Certifying the spin gap of 1,2,4-triazine in the Hubbard model

The molecule is C₃H₃N₃, with the SMILES c1cnncn1. Its six heavy atoms, numbered in that order, have one π orbital each, and the six bonds are 1–2–3–4–5–6 and 1–6. The Hamiltonian is H = −t Σ hᵢⱼ + Σ εᵢnᵢ + U Σ nᵢ↑nᵢ↓, where hᵢⱼ = Σσ (c†ᵢσ cⱼσ + h.c.) hops along a bond. Here t = 1 and U = 3, so energies are in units of t. The site energy εᵢ is −0.5 on nitrogens 3, 4 and 6, and 0 elsewhere.

For six π electrons in this finite lattice model, E(S) is the lowest energy with total spin S. Which spin lies lowest, and by how much?

Bounds are rounded outwards (lower ones down, upper ones up, after a tiny safety margin that can shift even round values). Gaps and percentages come from the rounded numbers.

The Hückel levels are −2.279, −1.400, −1.115, 0.615, 0.900 and 1.779, so six free electrons close a shell below a gap of 1.730. Atom by atom, the frontier orbitals are (0.43, 0.57, 0.22, −0.44, −0.49, −0.10) at −1.115 and (0.44, 0.22, −0.57, 0.43, 0.10, −0.49) at 0.615.

S | multiplets | free electrons | E(S) ≤ (numerical eigenvector)
0 | 175 | −9.59 | −5.968
1 | 189 | −7.86 | −4.947
2 | 35 | −5.56 | −3.570
3 | 1 | −1.50 | −1.499

The trial states suggest Δ = E(1) − E(0) ≈ 1.021, but a positive lower bound on Δ needs a lower bound on E(1) above −5.968. We minimize ⟨H⟩ over moments for which ⟨A†B⟩ is a positive semidefinite matrix, and verify the dual solution in interval arithmetic. The sector enters as ⟨A†Z⟩ = 0 for Z = Σnᵢ − 6 and the total Sᶻ − S and S⁺, which annihilate a multiplet's top state. Rung 0 draws A and B from 1, cᵢσ, nᵢ, nᵢ↑nᵢ↓, cᵢ↑cᵢ↓ and the spins Sᵢ, and each later rung adds a family, all together with adjoints, spin-rotated images and i ↔ j.

rung | added | moments | seconds | E(0) ≥ | E(1) ≥ | Δ ≥ | Δ ≤
0 | – | 117 and 213 | 0.2 | −9.501 | −7.501 | −1.533 | 4.554
1 | nᵢ↓cᵢ↑ on the 6 atoms | 162 and 303 | 0.3 | −6.304 | −5.426 | 0.542 | 1.357
2 | Sᶻᵢcⱼ↑ + S⁻ᵢcⱼ↓ on the 6 bonds | 312 and 621 | 0.8 | −6.112 | −5.090 | 0.878 | 1.165
3 | Sᶻᵢcₖ↑ + S⁻ᵢcₖ↓ on the 6 pairs i, k two bonds apart | 534 and 1155 | 2.9 | −6.065 | −5.063 | 0.905 | 1.118
4 | nᵢcⱼ↑ on the 6 bonds | 816 and 1749 | 9.3 | −6.057 | −5.048 | 0.920 | 1.110
5 | c†c and cc on all 15 pairs (the D, Q and G conditions) | 1008 and 2283 | 18 | −6.013 | −4.983 | 0.985 | 1.066
6 | c†ⱼ↓cᵢ↑cᵢ↓ on the 6 bonds | 1320 and 2925 | 24 | −6.003 | −4.979 | 0.989 | 1.056

Rung 1 is the first to prove Δ > 0, and the last bracket is 6.6% as wide as the expected gap. For the other spins, rung 1 without the condition on S⁺ gives E(S) ≥ −3.818 for all S ≥ 2. So the ground state is a singlet, and these bounds put every other spin at least 0.989 higher. Here the sectors are small enough for verified Cholesky factorizations of H − E. With the numerical eigenvectors they give −5.9683 ≤ E(0) ≤ −5.9682 and −4.9474 ≤ E(1) ≤ −4.9473, so 1.0208 ≤ Δ ≤ 1.0210. The differences of each rung's two lower bounds, 0.878, 1.022, 1.002, 1.009, 1.030 and 1.024 from rung 1 on, are only estimates. At rung 4, a rotation-invariant mixture with only ⟨S²⟩ ≥ 2 has 816 moments and gives E(1) ≥ −5.971, a loss of 0.923. Keeping Sᶻ = 1 but dropping the condition on S⁺ gives −5.048, with no loss at these digits.

Some uncertified moments at rung 6, beside the trial states', are:

moment | S = 0, optimum | S = 0, trial | S = 1, optimum | S = 1, trial
⟨Sᶻ₁⟩ | 0.000 | 0.000 | 0.170 | 0.171
⟨Sᶻ₂⟩ | 0.000 | 0.000 | 0.165 | 0.165
⟨Sᶻ₃⟩ | 0.000 | 0.000 | 0.165 | 0.165
⟨Sᶻ₄⟩ | 0.000 | 0.000 | 0.170 | 0.171
⟨Sᶻ₅⟩ | 0.000 | 0.000 | 0.165 | 0.164
⟨Sᶻ₆⟩ | 0.000 | 0.000 | 0.165 | 0.164
⟨h₁₂⟩ | 1.157 | 1.163 | 0.860 | 0.860
⟨h₁₆⟩ | 1.174 | 1.181 | 0.866 | 0.865
⟨h₂₃⟩ | 1.178 | 1.185 | 0.881 | 0.883
⟨h₃₄⟩ | 1.157 | 1.163 | 0.860 | 0.860
⟨h₄₅⟩ | 1.174 | 1.181 | 0.866 | 0.865
⟨h₅₆⟩ | 1.162 | 1.168 | 0.874 | 0.876
electrons per orbital at −1.400 | 1.842 | 1.852 | 1.447 | 1.445
electrons per orbital at −1.115 | 1.837 | 1.847 | 1.442 | 1.441
electrons per orbital at 0.615 | 0.163 | 0.152 | 0.559 | 0.559
electrons per orbital at 0.900 | 0.158 | 0.148 | 0.553 | 0.555

For other values of U the first rungs give these lower bounds on Δ.

U | E(0) ≤ | E(1) ≤ | difference | rung 1 | rung 2 | rung 3 | rung 4 | rung 5
1 | −8.168 | −6.497 | 1.671 | 1.384 | 1.546 | 1.569 | 1.588 | 1.660
2 | −6.959 | −5.629 | 1.330 | 0.918 | 1.201 | 1.220 | 1.234 | 1.306
4 | −5.191 | −4.413 | 0.778 | 0.279 | 0.625 | 0.663 | 0.676 | 0.732
8 | −3.552 | −3.203 | 0.349 | −0.035 | 0.205 | 0.258 | 0.265 | 0.294
16 | −2.561 | −2.391 | 0.170 | −0.016 | 0.077 | 0.113 | 0.115 | 0.133